A two-dimensional exciton in a trap: a moment bootstrap for the energy, and which identities to add

Particles 1 and 2 move in the xy plane with masses 1 and 4 and charges −1 and 1, around a fixed centre. The distances of 1 and 2 from the centre are a and b, and from each other u. Throughout, ∇² stands for Σ∇ᵢ²/mᵢ and ∇f·∇g for Σ∇ᵢf·∇ᵢg/mᵢ, summed over the moving particles. Harmonic traps of frequencies 1.5 and 4 pull 1 and 2 towards the centre. E is the ground-state energy. In units with ħ = 1, in which the Coulomb energy of unit charges at unit distance is 1,
  H = −∇²/2 + V, with V = −1/u + 9a²/8 + 32b².
A large variational calculation gives E ≈ 2.64422 (computed). The task is to prove a lower bound without a basis set.

The configurations are |a − b| ≤ u ≤ a + b. The cosines of the triangle's angles at 1, 2 and the centre are c₁ = (a² + u² − b²)/(2au), c₂ = (b² + u² − a²)/(2bu) and c = (a² + b² − u²)/(2ab). The lowest state is unique and has no nodes, so it is a function of a, b and u. With Δ = ∇²,
  |∇a|² = 1, |∇b|² = 1/4, |∇u|² = 5/4, ∇a·∇b = 0, ∇a·∇u = c₁, ∇b·∇u = c₂/4, Δa = 1/a, Δb = 1/(4b), Δu = 5/(4u).

Let ψ be the lowest state, ⟨X⟩ the mean of X with weight |ψ|², and g = ∇ ln ψ. For any function f, ⟨f(H − E)⟩ = 0, which after integrating by parts reads
  ⟨f|g|²/2 + f(V − E) − Δf/4⟩ = 0.
For any vector field Y, integrating by parts gives
  ⟨Y·g + div Y/2⟩ = 0,
where div(h∇v) = ∇h·∇v + hΔv. Here Y and ∇f must stay bounded near the charges, have no jumps, and grow at most like a power, so that no boundary term is left. The bootstrap keeps a few of these identities, forgets that they come from a wave function, and allows any probability distribution of the configuration and of g that satisfies them. The bound is the lowest energy of any allowed distribution. An identity that this distribution already satisfies can't improve it alone. One that it violates may not either, if other distributions tie with it. To prove a bound, add the identities with multipliers, so that f and Y become sums, and κ multiplies the virial theorem, ⟨|g|²/2 − V′/2⟩ = 0, where V′ is the derivative of V with respect to a dilation, which multiplies each term by its degree in length. Completing the square in g gives
  ⟨f(V − E) − κV′/2 − Δf/4 + div Y/2 − |Y|²/(2(f + κ))⟩ ≤ 0, provided that f ≥ 0 and f + κ ≥ 0.
So if the function in these brackets is nowhere negative with E₀ in place of E, then (E − E₀)⟨f⟩ ≥ 0, and E ≥ E₀. “Proved” means that this was verified rigorously for all configurations by Bernstein subdivision. Proved bounds are rounded down, and the gaps and their percentages come from the bounds and E as printed. Limits are for ε → 0⁺, and a vanishing probability can still add to a mean that is large there. The distributions are rounded, so they meet even the kept identities only to within about 3% of their terms.

Each round scans a list of 28 simple identities for single additions, taking each f with its matching Y. It also looks for groups, by adding all the identities up to some degree and, if they gain, dropping the least useful in turn. It sets aside additions that gain too little, are numerically doubtful, or would bring more than 8 new identities or 20 in all. Of the rest it keeps the one with the largest estimate of ln(old gap/new gap)/(n + 1), even if another has a better bound. Here n is the number of identities added, and the gap is to the computed E. Any other additions shown are picked afterwards, and only if their bounds are worse and don't nearly tie.

Start with (1), (2), (3) and (4):
  (1) f = 1: ⟨|g|²⟩/2 − ⟨1/u⟩ + 9⟨a²⟩/8 + 32⟨b²⟩ − E = 0.
  (2) Y = ∇a: ⟨∇a·g⟩ + ⟨1/a⟩/2 = 0.
  (3) Y = ∇b: ⟨∇b·g⟩ + ⟨1/b⟩/8 = 0.
  (4) Y = ∇u: ⟨∇u·g⟩ + 5⟨1/u⟩/8 = 0.
With f = 1 and Y = 0.1∇a + 2∇b + 1.6∇u, E ≥ −0.5 is proved, which leaves a gap of 3.1 to the computed E.

Round 1. Some of the candidate identities:
  (5) Y = u∇u: ⟨u∇u·g⟩ + 5/4 = 0.
  (6) Y = b∇b: ⟨b∇b·g⟩ + 1/4 = 0.
  (7) Y = a∇a: ⟨a∇a·g⟩ + 1 = 0.
  (8) Y = b∇a: ⟨b∇a·g⟩ + ⟨b/a⟩/2 = 0.
  (9) f = u: ⟨u|g|²⟩/2 − 5⟨1/u⟩/16 − 1 + 9⟨a²u⟩/8 + 32⟨b²u⟩ − E⟨u⟩ = 0.
  (10) Y = u∇a: ⟨u∇a·g⟩ + ⟨u/a⟩/2 + ⟨c₁⟩/2 = 0.
  (11) Y = u∇b: ⟨u∇b·g⟩ + ⟨u/b⟩/8 + ⟨c₂⟩/8 = 0.
Adding identities to those kept so far would give (computed):
  (5), (6) and (7): E ≥ 2.3
  (8): no gain (meaning under about 1% of what is left to gain)
  (5), (9), (10) and (11): E ≥ 0.2
Keep (5), (6) and (7). Leaving one of them out would give, for example (computed):
  (5) and (6) alone: E ≥ 1.3
  (5) and (7) alone: E ≥ 0.4
With f = 1 and Y = (0.006 + 1.9a)∇a + 14.74b∇b + (1.6 − u)∇u, E ≥ 2.25 is proved, which leaves a gap of 0.39.

Round 2. Some of the candidate identities:
  (12) Y = a∇u: ⟨a∇u·g⟩ + 5⟨a/u⟩/8 + ⟨c₁⟩/2 = 0.
  (13) Y = u²∇b: ⟨u²∇b·g⟩ + ⟨u²/b⟩/8 + ⟨uc₂⟩/4 = 0.
  (14) f = bu: ⟨bu|g|²⟩/2 − 5⟨b/u⟩/16 − ⟨u/b⟩/16 − ⟨b⟩ − ⟨c₂⟩/8 + 9⟨a²bu⟩/8 + 32⟨b³u⟩ − E⟨bu⟩ = 0.
  (15) Y = au∇u: ⟨au∇u·g⟩ + 5⟨a⟩/4 + ⟨uc₁⟩/2 = 0.
  (16) Y = bu∇b: ⟨bu∇b·g⟩ + ⟨u⟩/4 + ⟨bc₂⟩/8 = 0.
  (17) f = a: ⟨a|g|²⟩/2 − ⟨1/a⟩/4 − ⟨a/u⟩ + 9⟨a³⟩/8 + 32⟨ab²⟩ − E⟨a⟩ = 0.
  (18) Y = a∇b: ⟨a∇b·g⟩ + ⟨a/b⟩/8 = 0.
  (19) The virial theorem, from ⟨[H, G]⟩ = 0 for the generator G of dilations: ⟨|g|²⟩/2 − ⟨1/u⟩/2 − 9⟨a²⟩/8 − 32⟨b²⟩ = 0.
Adding identities to those kept so far would give (computed):
  (9), (12), (13), (14), (15) and (16): E ≥ 2.53
  (12), (17) and (18): E ≥ 2.28
  (19): no gain
  (9), (10) and (11): E ≥ 2.28
Keep (9), (12), (13), (14), (15) and (16). Leaving one of them out would give, for example (computed):
  (9), (12), (13), (14) and (15) alone: E ≥ 2.28
  (9), (12), (13), (14) and (16) alone: E ≥ 2.48
With f = 1 + 0.61u + 0.05bu and Y = (0.026 + 2.75a)∇a + (0.008 + 15b + 11bu + 0.02u²)∇b + (1.905 + 0.025a − 0.9u + 0.5au)∇u, E ≥ 2.527 is proved, which leaves a gap of 0.12.

Round 3. Some of the candidate identities:
  (20) Y = b∇u: ⟨b∇u·g⟩ + 5⟨b/u⟩/8 + ⟨c₂⟩/8 = 0.
Adding identities to those kept so far would give (computed):
  (11): E ≥ 2.533
  (20): E ≥ 2.539
  (19): E ≥ 2.548
  (19) and (20): E ≥ 2.557
Keep (19) and (20). With f = 1 + 0.704u + 0.05bu, Y = (0.01 + 2.9a)∇a + (0.008 + 15.1b + 12bu + 0.02u²)∇b + (2.032 − 0.1a + 0.13b − 0.842u + 0.66au)∇u and κ = 0.1, E ≥ 2.554 is proved, which leaves a gap of 0.090.
One more round was tried, but did not end in a better proved bound.

With 15 identities, the gap is 2.9% of the first one.